Sum-rule bounds on the polarizability of AlBr

AlBr has a bond of 2.34 Å, with z pointing from Al to Br. Ĥ is the Coulomb Hamiltonian of 8 electrons (40 more are frozen) in 8 orbitals: 11σ² 5π⁴ 12σ² of Hartree–Fock (RHF) in aug-cc-pVDZ, and the 4 virtual combinations spanning their coupled response to an electric field along x. Its rounded integrals define a finite-basis problem, not the continuum one. Energies are in Eh, with totals counted from E(RHF) = −2814.371 Eh. The Fock levels are 11σ −0.513 (63% on Br), 5π −0.416 (97% on Br), 12σ −0.330 (76% on Al), v₁ 0.029, v₂ 0.197, v₃ 0.260 and v₄ 0.304. Percentages are uncertified weights of orbitals on atoms and, below, of vectors in excitations i → a of the RHF determinant (only the largest are listed).

ψ is the lowest of 480 ¹A₁ states (in C₂v). An excited state n, at ω above it, has strength s = |⟨n|X|ψ⟩|², where X sums the electrons' coordinates. Bound α_xx = 2Σs/ω in atomic units, from the sums m_k = Σsωᵏ, which are expectation values in ψ, and a sharp floor under ω. Bounds are rounded outwards. Widths are taken from the printed bounds; other table entries, intermediate steps and diagnostics use unrounded values.

X takes ψ into 444 excited ¹B₁ states, as 30% 5π → v₂, 28% 12σ → v₁ and 16% 5π → v₄. The lowest (98% 12σ → v₁) has ω ≥ Δ = 0.193. Both ψ and Δ come from an untimed diagonalization, and are then verified. The sums are m₀ = 9.17476, m₁ = 3.87639, m₂ = 1.82242 and m₃ = 0.915376. Putting every ω at Δ gives Unsöld's α_xx ≤ 2m₀/Δ = 18.350/0.193 ≈ 95.1. The mean is a₁ = m₁/m₀ = 0.42251, so by convexity α_xx ≥ 18.350/0.42251 ≈ 43.4. With the variance b₁² = m₂/m₀ − a₁² ≈ 0.02012, the worst case is a 2×2 matrix with elements a₁, b₁ and a* that has one level at Δ. That needs a* = 0.193 + 0.02012/(0.42251 − 0.193) ≈ 0.2807, so α_xx ≤ 18.350/(0.42251 − 0.02012/0.2807) ≈ 52.4. From m₃ the true element is a₂ ≈ 0.3650, and 18.350/(0.42251 − 0.02012/0.3650) ≈ 49.9 is a lower bound again. In general the sums through m_2k fix k Lanczos steps, and α_xx = 2m₀/(a₁ − b₁²/(a₂ − b₂²/…)). As the derivatives of 1/ω alternate in sign, this is too low when cut off after a_k (Gauss), and too high when closed by the a* that puts a pole at Δ (Radau):
k | a_k | b_k | a* | α_xx ≥ | ≤ | width/middle
1 | 0.4225 | 0.1419 | 0.2807 | 43.4 | 52.4 | 19%
2 | 0.3650 | 0.1961 | 0.6492 | 49.9 | 51.5 | 3.2%
3 | 1.122 | 0.6002 | 0.9546 | 50.73 | 51.22 | 0.96%
4 | 1.101 | 0.3508 | 1.034 | 51.120 | 51.194 | 0.14%
5 | 1.462 | 0.7646 | 1.559 | 51.169 | 51.190 | 0.041%
6 | 2.204 | 0.7832 | 1.144 | 51.1820 | 51.1877 | 0.011%

The 6 steps take 3 ms. At k = 2, Gauss puts the rounded strengths 3.676 at 0.249 and 5.499 at 0.538, and Radau 2.237 at 0.193, 6.554 at 0.481 and 0.384 at 0.763. The uncertified spectrum's main lines are 2.06 at 0.193 (98% 12σ → v₁), 1.74 at 0.398 (73% 5π → v₂) and 2.13 at 0.502 (73% 5π → v₄). Radau's pole at Δ gives 45% of its bound, and the real level 42% of α_xx. The upper side has 17% of the unrounded slack. The oscillator strengths sum to 2m₁ = 7.75, against 8 active electrons.

For comparison, coupled Hartree–Fock with all electrons and all of aug-cc-pVDZ gives α_xx = 54.1 (uncertified). At a frequency ν < 0.193, 2/ω becomes 1/(ω − ν) + 1/(ω + ν). At k = 6, the ν² coefficient of α_xx lies in [711.1, 713.0], and α_xx(ν) in:
ν | k = 1 | k = 2 | k = 6
0.058 | [44.2, 55.3] | [51.8, 54.2] | [53.770, 53.785]
0.12 | [47.2, 70.4] | [59.9, 67.9] | [66.67, 66.80]
0.17 | [51.8, 146.6] | [77.9, 135.7] | [126.5, 129.6]

Changing Al–Br from 2.34 Å, with new orbitals:
Al–Br | Δ | m₀ | a₁ | b₁ | α_xx at k = 1 | at k = 6
2.00 Å | 0.188 | 9.065 | 0.4262 | 0.165 | [42.5, 53.9] | [53.0378, 53.0435]
2.70 Å | 0.191 | 9.266 | 0.4140 | 0.122 | [44.7, 52.1] | [50.3702, 50.3786]
3.20 Å | 0.166 | 9.294 | 0.3962 | 0.107 | [46.9, 54.2] | [50.848, 50.865]
3.70 Å | 0.132 | 9.241 | 0.3796 | 0.104 | [48.6, 58.1] | [52.186, 52.203]

So α_xx is lower at 2.70 Å than at any other value shown.